Searching for the best lower bound from a fixed number of operators: one C=C bond of vinyl chloride with its C2–Cl bond stretched to 3.00 Å

Vinyl chloride (C₂H₃Cl, SMILES C=CCl, with its heavy atoms numbered from the left), with its C2–Cl bond stretched from 1.72 to 3.00 Å. Bond lengths in Å: C1–C2 1.32. We keep 4 electrons in 4 localized RHF/cc-pVDZ orbitals, and freeze the other 28. Filled in the mean field: 1 = σ(C1–C2), 2 = π(C1–C2). Empty: 3 = π*(C1–C2), 4 = σ*(C1–C2).

Let a_p and b_p remove an up and a down electron from orbital p, and E_pq = a_p†a_q + b_p†b_q. Then H = Σ h_pq E_pq + ½ Σ (pq|rs) (E_pq E_rs − δ_qr E_ps) is defined by these rounded integrals, with h_pq = h_qp and (pq|rs) = (qp|rs) = (rs|pq). Any others are set to zero. That can drop small repulsion integrals, apart from their mean field, which we add to h. With that and the rounding, this H is only a model of the active space. Energies are in millihartree.
h11 = −2769, h22 = −1934, h33 = −1655, h44 = −1416, h14 = 29, h23 = 29
(11|11) = 769, (11|22) = 531, (11|33) = 520, (11|44) = 683, (22|22) = 467, (22|33) = 470, (22|44) = 507, (33|33) = 504, (33|44) = 525, (44|44) = 663
(12|12) = 72, (13|13) = 26, (14|14) = 142, (23|23) = 138, (24|24) = 30, (34|34) = 42
(11|14) = −11, (11|23) = −9, (22|14) = −12, (22|23) = −14, (33|14) = 8, (33|23) = 10, (44|14) = 6, (44|23) = 5
(12|13) = −4, (12|24) = −5, (12|34) = 50, (13|24) = 27, (14|23) = 106

E₀ is the lowest energy of this finite-basis H for 4 electrons with total spin 0. ⟨H⟩ is linear in the moments γ_pq = ⟨E_pq⟩ and Γ(pq|rs) = ⟨E_pq E_rs⟩ − δ_qr γ_ps, the spin-free one- and two-electron reduced density matrices (RDMs). As H is real, we can take the state to be real, with γ_pq = γ_qp and Γ(pq|rs) = Γ(rs|pq) = Γ(qp|sr). Minimizing ⟨H⟩ over all values of the moments that meet a chosen set of necessary conditions is a semidefinite program, and gives a lower bound (the variational 2-RDM method, or bootstrap).

Our operators are the excitations E_pq, the triplet excitations M_pq = √6 b_p†a_q, the singlet pairs S_pq = b_q a_p + b_p a_q, the triplet pairs T_pq = √6 a_q a_p, the hole pairs S† and T†, and c_p = √2 a_p and c†. The square roots only clear fractions. Averaging a state over all directions of its spin leaves γ and Γ unchanged, so we always do so, for trial states too. Then γ and Γ determine the averages of our operators' products. Normal ordering gives
⟨E_pq†E_rs⟩ = δ_pr γ_qs + Γ(qp|rs)
⟨M_pq†M_rs⟩ = 3δ_pr γ_qs − Γ(qp|rs) − 2Γ(qs|rp)
⟨S_pq†S_rs⟩ = Γ(pr|qs) + Γ(ps|qr)
⟨T_pq†T_rs⟩ = Γ(pr|qs) − Γ(ps|qr)
For holes, add 2δ_pq w_rs + 2δ_rs w_pq − δ_ps w_rq − δ_rq w_ps to each Γ(pq|rs), where w = δ − γ.

The N-representability conditions that we impose are:
- Sum rules, two for the number of electrons and one for the total spin: R = Σ γ_pp − 4, R_pq = Σ_r Γ(pq|rr) − 3γ_pq and V_pq = Σ_r Γ(pr|rq) are zero.
- Box bounds: 0 ≤ γ_pp ≤ 2, 0 ≤ Γ(pp|qq) ≤ 4, and any other γ is within ±1 and Γ within ±2.
- ⟨A†A⟩ ≥ 0 for each single operator A above.
- The square O†O has ⟨O†O⟩ ≥ 0 for every real combination O of the operators in a chosen basis, so that their moment matrix ⟨A†B⟩ is positive semidefinite. It has a block for each type of operator, and the constant 1 counts as type E. Complete blocks give the P (S, T), Q (S†, T†) and G (E, M) conditions.

This H is small enough to diagonalize, so we do that first. To make a trial state, we take the main kets of the exact lowest state, and optimize and round their amplitudes. This trial state, which we don't normalize, gives an upper bound. In its kets, pq creates the singlet pair a_p†b_q† + a_q†b_p†, and pp creates a_p†b_p†.
ψ = 200|11 22⟩ − 37|11 33⟩ − 10|22 44⟩ + 5|12 34⟩ − 5|14 23⟩ − 3|11 44⟩ + 3|33 44⟩ − 2|22 33⟩
Its energy is U ≈ −6240.306, and its correlation energy, counted from its first ket, is 50. The orbitals hold 1.99, 1.93, 0.07 and 0.01 electrons. By the gap we mean U minus the lower bound, and by a gain or loss a rise or fall of the lower bound. We also solve with complete blocks beforehand, and use that bound and E₀ to judge our progress and decide when to stop.

We start with the operators that come nearest to annihilating ψ, those whose ⟨A†A⟩ in ψ is under 0.3 times its average over all states with this number and spin:
Block E: all but the constant, E11, E22, E31, E32, E41 and E42
Block M: all but M31, M32, M41 and M42
Block S: all but S11, S12 and S22
Block S†: all but S33†, S34† and S44†
Block T: all but T12
Block T†: all but T34†
Block c: c3, c4
Block c†: c1†, c2†
The bound is then −7398.

We may add 8 operators, and want the smallest gap. We first choose them greedily. At each step we look for single operators or small groups that would rule out the current minimizer, and shortlist them, mainly by cheap estimates that use ψ. We try each candidate by solving again, and keep the one that raises the bound most per operator. Those that we show or work through are picked afterwards: the winner, and a sample that favours large gains and violations. Choices are made before rounding, and ties or very near ties are broken arbitrarily. Gains, losses and computed bounds follow from the rounded gaps, so a very small gain or loss shows as zero. Moments, matrix entries, weights and other diagnostics are each rounded from unrounded values, so they can disagree in the last digits, or show as zero when small. Numbers are computed in floating point unless they are called proved. Proved bounds are rounded outwards, and the windows between them come from the printed numbers, as do percentages. By the minimizer we mean the optimal moments, taken near their analytic centre if they aren't unique.

The dual solution is a certificate: it writes ⟨H⟩ as the bound plus nonnegative terms, such as weighted squares. A term's slack is its value in ψ, so the slacks add up to the gap and show where the bound, or ψ, falls short. In a tight certificate, an operator's square can therefore have a large weight only if the operator nearly annihilates ψ. A certificate's split into squares isn't unique, so squares that we quote in different places can come from different splits.

Step 1. The gap is 1158. We try 23 candidates, and show 8.
Terms with most slack, taking at most one from each block: 212(2 + Γ(14|23)) has 393; 142(2 + Γ(14|14)) has 270.
(a) The minimizer has Γ(13|24) = −2 (0.00 in ψ; coefficient 54 in ⟨H⟩, counting every term with this moment), Γ(14|23) = −2 (−0.15 in ψ; coefficient 212 in ⟨H⟩), Γ(11|22) = 4, Γ(12|21) = −2, Γ(33|44) = 0 and Γ(34|43) = 0. For O = S34 + 0.8 S12,
⟨O†O⟩ = [Γ(33|44) + Γ(34|43)] + 0.64[Γ(11|22) + Γ(12|21)] + 1.6[Γ(13|24) + Γ(14|23)] = 0.00 + 1.28 − 6.40 = −5.12, against 1.0 in ψ.
Adding S12 would constrain Γ(14|23) and Γ(13|24), whose box-bound terms have slack 393 + 108 = 501. It gains 218.
(b) The minimizer has γ22 = 2, γ44 = 0, Γ(14|41) = 0 and Γ(23|32) = 0. For O = E14 + 0.6 E32,
⟨O†O⟩ = [γ44 + Γ(14|41)] + 0.36[γ22 + Γ(23|32)] + 1.2Γ(14|23) = 0.00 + 0.72 − 2.40 = −1.68, against 0.54 in ψ.
Adding E32 would constrain Γ(14|23) and Γ(23|23), whose box-bound terms have slack 393 + 227 = 620. It gains 640.
(c) The minimizer has Γ(24|24) = −2 (−0.03 in ψ; coefficient 30 in ⟨H⟩) and Γ(14|23) = −2 (−0.15 in ψ; coefficient 212 in ⟨H⟩). For A = M13, B = M24 and C = M42,
⟨A†A⟩ = 3γ33 − 2Γ(11|33) − Γ(13|31) = 0
⟨A†B⟩ = −2Γ(12|43) − Γ(13|42) = 0, ⟨B†B⟩ = 3γ44 − 2Γ(22|44) − Γ(24|42) = 0
⟨A†C⟩ = −Γ(13|24) − 2Γ(14|23) = 6, ⟨B†C⟩ = −3Γ(24|24) = 6, ⟨C†C⟩ = 3γ22 − 2Γ(22|44) − Γ(24|42) = 6
So O = A + B − C has ⟨O†O⟩ = −18, against 5.0 in ψ.
Adding M42 would constrain Γ(14|23), Γ(13|24) and Γ(24|24), whose box-bound terms have slack 393 + 108 + 59 = 560. It gains 427.
Gains from other candidates: E41 → 606; M31 → 424; M32 → 407; S34† → 218; S44† → 333.
We keep E32, which moves an electron from π(C1–C2) to π*(C1–C2). To see why E23 and E32 go together, note that E23|11 33⟩ = E32|11 22⟩. These kets have amplitudes −37 and 200 in ψ, so they cancel in E23 + 0.18 E32. Its square averages to 0.011 in ψ, against 0.077 for E23 alone. The new certificate has E32 in the square of E14 + 0.65 E23 + 0.3 E32 + 0.11 E44 + …, with weight 359, and its cross terms with E32 supply all of the coefficient 212 of Γ(14|23) in ⟨H⟩.

Step 2. The gap is 518. We try 21 candidates.
Slack in each block or other part of the certificate, leaving out any that rounds to zero: box bounds 490, single operators 1, E 14, M 4, S 6, S† 2, T† 1.
Terms with most slack: 142(2 + Γ(14|14)) has 270; 54(2 + Γ(13|24)) has 108; 30(2 + Γ(24|24)) has 59.
The off-diagonal moments that lower the minimizer's energy most, relative to ψ, are Γ(14|14) = −2 (−0.10 in ψ; coefficient 142 in ⟨H⟩), Γ(13|24) = −2 (0.00 in ψ; coefficient 54 in ⟨H⟩) and Γ(24|24) = −2 (−0.03 in ψ; coefficient 30 in ⟨H⟩).
As a check, we then solve for each operator not yet in block E, with these gains: the constant → 2; E11 → 2; E22 → 2; E31 → 157; E41 → 277; E42 → 165.
And for each not yet in block M: M31 → 163; M32 → 119; M41 → 357; M42 → 170.
And for each not yet in block S: S11 → 315; S12 → 116; S22 → 69.
And for each not yet in block S†: S33† → 62; S34† → 116; S44† → 324.
And for each not yet in block T: T12 → 76.
And for each not yet in block T†: T34† → 76.
And for each not yet in block c: c1 → 1; c2 → 0.
And for each not yet in block c†: c3† → 0; c4† → 1.
The best of these is also the best of our candidates. We keep M41, which moves an electron from σ(C1–C2) to σ*(C1–C2) and flips its spin. The new certificate has M41 in the square of M14 + 0.57 M23 − 0.26 M41 + 0.07 M22 + …, with weight 92, and its cross terms with M41 supply all of the coefficient 142 of Γ(14|14) in ⟨H⟩.

Step 3. The gap is 160.5. We try 17 candidates, and show 10.
Terms with most slack: 30(2 + Γ(24|24)) has 59; 26(2 + Γ(13|13)) has 51; the square of M14 + 0.57 M23 − 0.26 M41 + 0.07 M22 + … with weight 92 has 29.
(a) The minimizer has Γ(24|24) = −2 (−0.03 in ψ; coefficient 30 in ⟨H⟩), γ22 = 1.85, γ44 = 0.03, Γ(22|44) = 0.06 and Γ(24|42) = −0.03. For O = M24 − 0.6 M42,
⟨O†O⟩ = [3γ44 − 2Γ(22|44) − Γ(24|42)] + 0.36[3γ22 − 2Γ(22|44) − Γ(24|42)] + 3.6Γ(24|24) = 0.00 + 1.97 − 7.20 = −5.23, against 2.0 in ψ.
Adding M42 would constrain Γ(24|24), whose box-bound term has slack 59. It gains 74.4.
(b) The minimizer has Γ(13|13) = −2 (−0.02 in ψ; coefficient 26 in ⟨H⟩), γ11 = 1.97, γ33 = 0.15 and Γ(13|31) = −0.15. For O = E13 + 0.6 E31,
⟨O†O⟩ = [γ33 + Γ(13|31)] + 0.36[γ11 + Γ(13|31)] + 1.2Γ(13|13) = 0.00 + 0.66 − 2.40 = −1.74, against 0.67 in ψ.
Adding E31 would constrain Γ(13|13), whose box-bound term has slack 51. It gains 61.5.
(c) The minimizer has Γ(13|24) = −0.64 (0.00 in ψ; coefficient 54 in ⟨H⟩). For A = M14, B = M23 and C = M32,
⟨A†A⟩ = 3γ44 − 2Γ(11|44) − Γ(14|41) = 0.09
⟨A†B⟩ = −2Γ(12|34) − Γ(14|32) = 0.14, ⟨B†B⟩ = 3γ33 − 2Γ(22|33) − Γ(23|32) = 0.44
⟨A†C⟩ = −2Γ(13|24) − Γ(14|23) = 1.51, ⟨B†C⟩ = −3Γ(23|23) = 1.57, ⟨C†C⟩ = 3γ22 − 2Γ(22|33) − Γ(23|32) = 5.55
So O = A + 0.6B − 0.4C has ⟨O†O⟩ = −0.66, against 0.43 in ψ.
Adding M32 gains 27.5.
Gains from other candidates: E42 → 69.2; M31 → 66.1; S12 → 16.4; S22 → 62.0; S33† → 55.0; S34† → 16.5; S44† → 51.7.
We keep M42, which moves an electron from π(C1–C2) to σ*(C1–C2) and flips its spin. Note that M13|12 34⟩ = M42|11 22⟩ and M13|14 23⟩ = −M42|11 22⟩. In ψ, |12 34⟩, |14 23⟩ and |11 22⟩ have amplitudes 5, −5 and 200, so they cancel in M13 − 0.05 M42. Its square averages to 0.0015 in ψ, against 0.016 for M13 alone. The new certificate has M42 in the square of M13 + 0.3 M24 + 0.18 M34 − 0.11 M42 + …, with weight 146, and its cross terms with M42 supply all of the coefficient 30 of Γ(24|24) in ⟨H⟩.

Step 4. The gap is 86.1. We try 14 candidates, and show 6.
Slack by part: box bounds 52, E 12, M 19, S 3.
Terms with most slack: 26(2 + Γ(13|13)) has 51; the square of M14 + 0.41 M23 − 0.15 M41 − 0.13 M33 + … with weight 117 has 13; the square of E23 + 0.98 E14 + 0.39 E32 + 0.14 E44 + … with weight 177 has 11.
(a) The minimizer has Γ(13|13) = −2 (−0.02 in ψ; coefficient 26 in ⟨H⟩), γ11 = 1.97, γ33 = 0.09, Γ(11|33) = 0.15 and Γ(13|31) = −0.09. For O = M13 − 0.6 M31,
⟨O†O⟩ = [3γ33 − 2Γ(11|33) − Γ(13|31)] + 0.36[3γ11 − 2Γ(11|33) − Γ(13|31)] + 3.6Γ(13|13) = 0.06 + 2.05 − 7.20 = −5.09, against 2.0 in ψ.
Adding M31 would constrain Γ(13|13), whose box-bound term has slack 51. It gains 53.0.
(b) The minimizer has Γ(11|11) = 1.97 and Γ(33|33) = 0.01. For O = S11† + 0.6 S33†,
⟨O†O⟩ = [4 − 4γ11 + 2Γ(11|11)] + 0.36[4 − 4γ33 + 2Γ(33|33)] + 2.4Γ(13|13) = 0.06 + 1.32 − 4.80 = −3.42, against 1.3 in ψ.
Adding S33† would constrain Γ(13|13), whose box-bound term has slack 51. It gains 61.0.
Gains from other candidates: E31 → 52.3; M32 → 15.3; S11 → 48.1; S22 → 9.9.
We keep S33†, which puts a singlet pair into π*(C1–C2). Note that S22†|11 33⟩ = S33†|11 22⟩. These kets have amplitudes −37 and 200 in ψ, so they cancel in S22† + 0.18 S33†. Its square averages to 0.0011 in ψ, against 0.13 for S22† alone. The new certificate has S33† in the square of S22† + 0.33 S11† + 0.2 S33† + 0.06 S23† + …, with weight 99, and its cross terms with S33† supply all of the coefficient 26 of Γ(13|13) in ⟨H⟩.

If a square averages to −v at the minimizer, forcing it up to zero should raise the bound by about kv²/2, where k is its stiffness. A new operator often gains more than that, since it allows other squares too. One extra solve gives the stiffness of every square: 1/k = gᵀ(∇²Φ)⁻¹g, where g is the gradient of that average with respect to the independent moments, and Φ = −μ Σ log det is the interior-point solver's barrier, summed over the blocks and scalar inequalities, at the central path's point with μ = gap/200. These estimates can be a poor guide, so we leave them out at steps where box bounds account for much of the gap, and out of a step's table, or its set of worked examples, if that has an estimate far above the gap.

Step 5. The gap is 25.11. We try 14 candidates, and show 7.
Slack by part: E 6.5, M 16.3, S 1.3, S† 0.5, T 0.2, T† 0.3.
Terms with most slack: the square of M14 + 0.17 M23 − 0.12 M41 − 0.07 M33 + … with weight 190 has 9; the square of E14 + 0.45 E23 + 0.21 E32 + 0.06 E44 + … with weight 306 has 6.
(a) The minimizer has Γ(14|23) = −0.25 (−0.15 in ψ; coefficient 212 in ⟨H⟩) and Γ(14|14) = −0.21 (−0.10 in ψ; coefficient 142 in ⟨H⟩). For A = E14, B = E23, C = E32 and D = E41,
⟨A†A⟩ = γ44 + Γ(14|41) = 0.037
⟨A†B⟩ = Γ(14|32) = 0.036, ⟨B†B⟩ = γ33 + Γ(23|32) = 0.078
⟨A†C⟩ = Γ(14|23) = −0.25, ⟨B†C⟩ = Γ(23|23) = −0.34, ⟨C†C⟩ = γ22 + Γ(23|32) = 1.94
⟨A†D⟩ = Γ(14|14) = −0.21, ⟨B†D⟩ = Γ(14|23) = −0.25, ⟨C†D⟩ = Γ(14|32) = 0.04, ⟨D†D⟩ = γ11 + Γ(14|41) = 1.97
So O = A + 0.9B + 0.3C + 0.2D has ⟨O†O⟩ = −0.084, against 0.024 in ψ.
Adding E41 would give the enlarged matrix the lowest eigenvalue −0.046, whose eigenvector's square has stiffness 9800, which suggests a gain of 10. It gains 9.53.
(b) The minimizer has Γ(13|24) = −0.16 (0.00 in ψ; coefficient 54 in ⟨H⟩), Γ(24|24) = −0.11 (−0.03 in ψ; coefficient 30 in ⟨H⟩), Γ(13|42) = −0.007 (0.000 in ψ; coefficient 54 in ⟨H⟩), γ22 = 1.93, γ33 = 0.073, γ44 = 0.030, Γ(13|31) = −0.061 and Γ(24|42) = −0.022. For O = E13 + 0.9 E24 + 0.1 E42,
⟨O†O⟩ = [γ33 + Γ(13|31)] + 0.81[γ44 + Γ(24|42)] + 0.01[γ22 + Γ(24|42)] + 1.8Γ(13|42) + 0.2Γ(13|24) + 0.18Γ(24|24) = 0.012 + 0.006 + 0.019 − 0.013 − 0.032 − 0.020 = −0.028, against 0.015 in ψ.
Adding E42 would give eigenvalue −0.017 and stiffness 6600, so we expect 1.0. It gains 0.89.
Gains from other candidates: M31 → 3.00; M32 → 5.91; S12 → 1.88; S34† → 3.92; S44† → 2.36.
We keep E41, which moves an electron from σ(C1–C2) to σ*(C1–C2).

In tables, O combines the new operators, and perhaps some already in the basis, so that its square has a negative average at the minimizer.

Steps 6 to 8, showing only what we keep:
step | gap | add | O | ⟨O†O⟩ | in ψ | gain
6 | 15.58 | M32 | M14 + 0.7 M23 − 0.3 M32 | −0.23 | 0.15 | 9.95
7 | 5.63 | S44† | S11† + S22† + 0.2 S33† + 0.1 S44† | −0.055 | 0.0050 | 1.77
8 | 3.86 | M31 | M24 − 0.06 M31 − 0.04 M42 | −0.013 | 0.0050 | 0.87

With 8 operators added, the bound is −6243.296 and the gap is 2.990.

Later choices can make earlier ones redundant, so we next try swaps. We take out each of the added operators in turn, try up to 20 likely others in its place, and list the best of them. For up to seven rounds we make the best swap, unless it gains very little. After the first round, a table may show only the best swap and a random sample of the others.

Swap 1. The gap is 2.990.
Slack by part: E 1.01, M 1.45, S 0.04, S† 0.18, T 0.16, T† 0.15.
Terms with most slack: the square of M33 + 0.91 M44 − 0.31 M22 + 0.14 M14 + … with weight 25 has 0.8; the square of E14 + 0.53 E23 + 0.18 E32 + 0.1 E41 + … with weight 374 has 0.5.
take out | gap without it | put in | gap then
E32 | 46.9 | S34† | 46.6
E41 | 15.72 | S22 | 14.86
M31 | 3.86 | S22 | 3.00
M32 | 11.80 | S34† | 4.72
M41 | 5.57 | S34† | 4.73
M42 | 4.65 | S22 | 2.646
S33† | 4.08 | E22 | 3.74
S44† | 4.03 | S22 | 3.54
Without M42, the minimizer has Γ(24|24) = −0.13 (−0.03 in ψ; coefficient 30 in ⟨H⟩), Γ(34|34) = −0.008 (0.006 in ψ; coefficient 42 in ⟨H⟩), Γ(22|22) = 1.92, Γ(23|23) = −0.36, Γ(33|33) = 0.074 and Γ(44|44) = 0.005. For O = S44 + 0.9 S33 + 0.2 S22,
⟨O†O⟩ = 2Γ(44|44) + 1.62Γ(33|33) + 0.08Γ(22|22) + 3.6Γ(34|34) + 0.8Γ(24|24) + 0.72Γ(23|23) = 0.010 + 0.120 + 0.154 − 0.029 − 0.104 − 0.259 = −0.108, against 0.015 in ψ.
We swap M42 for S22.

Swap 2. The gap is 2.646.
take out | gap without it | put in | gap then
E32 | 50.3 | M42 | 46.9
E41 | 14.97 | S11 | 14.53
M31 | 3.26 | E22 | 2.851
M32 | 12.51 | S34† | 4.15
M41 | 5.67 | S34† | 4.15
S22 | 4.65 | M42 | 2.990
S33† | 5.60 | M42 | 3.80
S44† | 4.03 | S11 | 3.17
These swaps would gain very little, if anything, so we stop.

A greedy search favours the blocks that it has already opened. So for each block that lacks more than 4 operators at the start, we also try filling it first, and using the others only once it stops gaining. In both stages we undo any last steps that gain little per operator. These are the operators picked, with the gap after each:
Block E first: E32 → 518; E41 → 241.4; E42 → 81.0; E31 → 27.78; M32 → 14.43; S44† → 9.33; S33† → 6.81; M41 → 4.32.
We also try a beam search, with a tighter shortlist. It extends each basis by only its most promising candidates, and keeps the best four such bases of each size, counting those with equal gaps as one. It picks these, with the gap after each: E32 → 518; S11 → 202.7; E42 → 45.2; E41 → 26.55; M32 → 15.08; S33† → 7.52; M41 → 4.84; S22 → 3.20.

We can also work downwards, by completing blocks and then repeatedly dropping the new operators that the certificate needs least, until few enough are left:
blocks completed | new operators | gap with them all | left after pruning | gap
all | 23 | 1.233 | 1, E22, E32, E41, M32, M41, S22, S33† | 3.67

The best choice that we kept is E32, E41, M31, M32, M41, S22, S33† and S44†, with a gap of 2.646 against the greedy 2.990. It has 7 operators in common with the greedy choice.

Completing every block, which gives all of P, Q and G, would leave a gap of 1.233. Adding the T1 and T2 conditions as well, ⟨O†O + OO†⟩ ≥ 0 for every cubic O, would leave 0.181.

For a proof in whole numbers, we take the conditions that we chose, and leave out operators or split blocks wherever that loses little. We then search for whole numbers near their sum-of-squares certificate for 20⟨H⟩, by lattice reduction and simulated annealing, having found nothing good enough for 10⟨H⟩. Each Gram matrix Z below is given by its lower triangle. It is positive semidefinite, since in Gaussian elimination every pivot is positive, and so Σ Z_AB ⟨A†B⟩ ≥ 0.

E12: 4496
E24: −154 2304
E13: 17 1948 1658
E34: −1128 −175 −173 1048
E43: 2081 0 65 −552 968
E21: −704 −90 −95 515 −339 261
Pivots: 4496, 2299, 6.2, 720, 0.44, 0.71

E14: 10211
E23: 2814 2720
E32: 1389 749 258
E41: 806 383 140 77
E33: 381 175 65 36 18
Pivots: 10211, 1945, 0.09, 0.02, 0.43

M24: 941
M13: −353 145
M34: −97 27 139
M21: 10 −5 24 5
M31: −52 20 3 −1 3
Pivots: 941, 13, 122, 0.009, 0.07

M14: 1451
M33: 48 796
M44: −18 649 537
M23: 772 −64 −82 432
M32: −189 −16 −6 −101 25
M41: −106 −17 −10 −55 14 8
Pivots: 1451, 794, 5.6, 11, 0.04, 0.01

S44: 511
S33: 475 478
S14: 128 127 55
S22: 101 100 27 21
Pivots: 511, 36, 21, 0.006

S11†: 2205
S22†: 712 295
S33†: 160 64 14
S44†: 148 49 11 10
Pivots: 2205, 65, 0.05, 0.02

T23†: 2987
T14†: 1761 1065
Pivots: 2987, 27

Sum rules: −22610 R + 7044 R11 − 440 R14 + 3586 R22 − 364 R23 + 3652 R33 + 8414 R44 − 3764 V11 + 452 V22 − 196 V23 + 2774 V33 − 1215 V44
Subtract the averages of all these from 20⟨H⟩. For example, these coefficients of 20⟨H⟩ split as follows:
Γ(12|21): 1440 = 4757 (E) − 5 (M) − 3312 (sum rules)
Γ(14|14): 2840 = 1612 (E) + 636 (M) + 592 (S†)
Γ(14|23): 4240 = 3544 (E) + 696 (M)
Γ(14|32): 4240 = 5908 (E) − 1668 (M)
Γ(23|23): 2760 = 1498 (E) + 606 (M) + 400 (S) + 256 (S†)
The remainder is −124848 − 9γ11 + 2γ14 + 89Γ(22|33) + 22Γ(22|44) + 10Γ(33|44), which by the box bounds is at least −124868.
So E₀ ≥ −124868/20. The computed bound was −6242.952, so this shorter proof gives up 0.448.

With the trial state, we have proved −6243.40 ≤ E₀ ≤ −6240.30, a window of 3.10, or 6.2% of ψ's correlation energy. Our earlier diagonalization gave E₀ ≈ −6240.48, so the lower bound is off by 2.92 and the upper by 0.18.